One biased qubit and one mode with longitudinal coupling

With Pauli matrices X, Y, Z and an untruncated oscillator a, in units of a's quantum,
H = 0.25(X + Z) + a†a + Z(a + a†).
Bound the ground energy E from below, by sums of squares and by constraints on the ground state's moments.

Bounds are rounded outwards (lower ones down, upper ones up). Gaps and percentages come from the printed numbers, unless stated otherwise.

H is real. A Ritz state with up to 12 quanta gives E ≤ −1.26882276, which is S ≈ 0.915 below the uncoupled level at −0.354. Dropping the square A†A with A = Z + a leaves −1 + 0.25(X + Z), so E ≥ −1.3536, a gap of 0.093 S.

Any other squares A†A may be dropped too, if what remains acts on the qubit alone. Letting A combine a, a† and qubit operators of the same symmetry gives −1.2823, closing 84% of that gap. Further terms in A, the best pair first, with the runners-up in brackets:
Za and Za†: −1.2767, 91% closed (in their place, the pair with Xa would reach about −1.2770 and that with iYa −1.2823).
Xa and Xa†: −1.2700, 99% closed (in their place, the pair with iYa would reach about −1.2700).

Pruned and rounded, such a certificate is H = R + Σ Qᵢⱼvᵢ†vⱼ, with Q positive semidefinite and given by its lower triangle:
v = (X, iY, Z, a, a†),
Q = [0.115; −0.125, 0.145; −0.031, 0.125, 1.01; 0.041, 0.046, 0.974, 0.985; −0.041, 0.046, 0.026, 0, 0.015].
Expanding reproduces H's terms with oscillators, here up to adjoints:
Za: 0.974 + 0.026 = 1
a†a: 0.985 + 0.015 = 1
Xa: 0.041 − 0.041 = 0
iYa: −0.046 + 0.046 = 0
What remains is R = −1.285, so E ≥ −1.285. This short version closes 81% of the first gap.

Allowing every A that is linear in the oscillator is the same as minimizing ⟨H⟩ over moments of degree 2 with all ⟨A†A⟩ ≥ 0, and gives −1.2700. An eigenstate also has ⟨[H, O]⟩ = 0, which that optimum violates. Of the most violated cases, these four gain most, with shares from unrounded bounds:
[H, Xa] = iY − Xa + 0.5iYa + 2i(Ya² + Ya†a) has the mean 0.043. Imposed alone, it closes 21% of what is left.
[H, iYa] = X + 0.5(Xa − Za) − iYa + 2(Xa² + Xa†a) has the mean −0.044. Imposed alone, it closes 5.0% of what is left.
[H, Za] = −1 − 0.5iYa − Za has the mean 0.0050. Imposed alone, it closes 2.0% of what is left.
[H, Za²] = −2a − 0.5iYa² − 2Za² has the mean −0.012. Imposed alone, it closes 1.5% of what is left.
A ground state has ⟨O†[H, O]⟩ ≥ 0 as well, since O cannot lower its energy. One case limits the fourth moment:
O = a²: ⟨2Za†²a + 2a†²a²⟩ ≤ 0.

In the table O runs over the products whose commutator fits the degree, and ⟨Oᵢ†[H, Oⱼ]⟩ is a positive matrix.
constraints | moments | lower bound | gap/S | time
degree 2: squares | 13 | −1.2700 | 0.0013 | 7 ms
and [H, O] | 13 | −1.26903 | 2.3e-4 | 8 ms
and O†[H, O] | 13 | −1.26903 | 2.3e-4 | 10 ms
degree 4: squares alone | 32 | −1.2700 | 0.0013 | 20 ms
and O†[H, O] for O = a² | 32 | −1.26900 | 1.9e-4 | 10 ms
and [H, O] | 32 | −1.268887 | 7.0e-5 | 10 ms
and O†[H, O] | 32 | −1.26882294 | 2.0e-7 | 20 ms
Squares of degree 4 alone gain nothing, as their quartic terms cannot cancel. The solver's residuals are bounded with the ground state's ‖aᵏψ‖ ≤ 1, which follows from taking those powers for O. Maximizing ⟨H⟩ under the last row's constraints gives E ≤ −1.2688142 with no trial state.

With ⟨H⟩ held below the Ritz bound, the sixth row encloses these moments of the equal mixture of ground states:
moment | first row's optimum (uncertified) | proved
⟨X⟩ | −0.159 | [−0.151, −0.149]
⟨Z⟩ | −0.968 | [−0.981, −0.979]
⟨Za⟩ | −0.978 | [−0.9785, −0.9778]
⟨a²⟩ | 0.978 | [0.9778, 0.9785]
⟨a†a⟩ | 0.968 | [0.969, 0.971]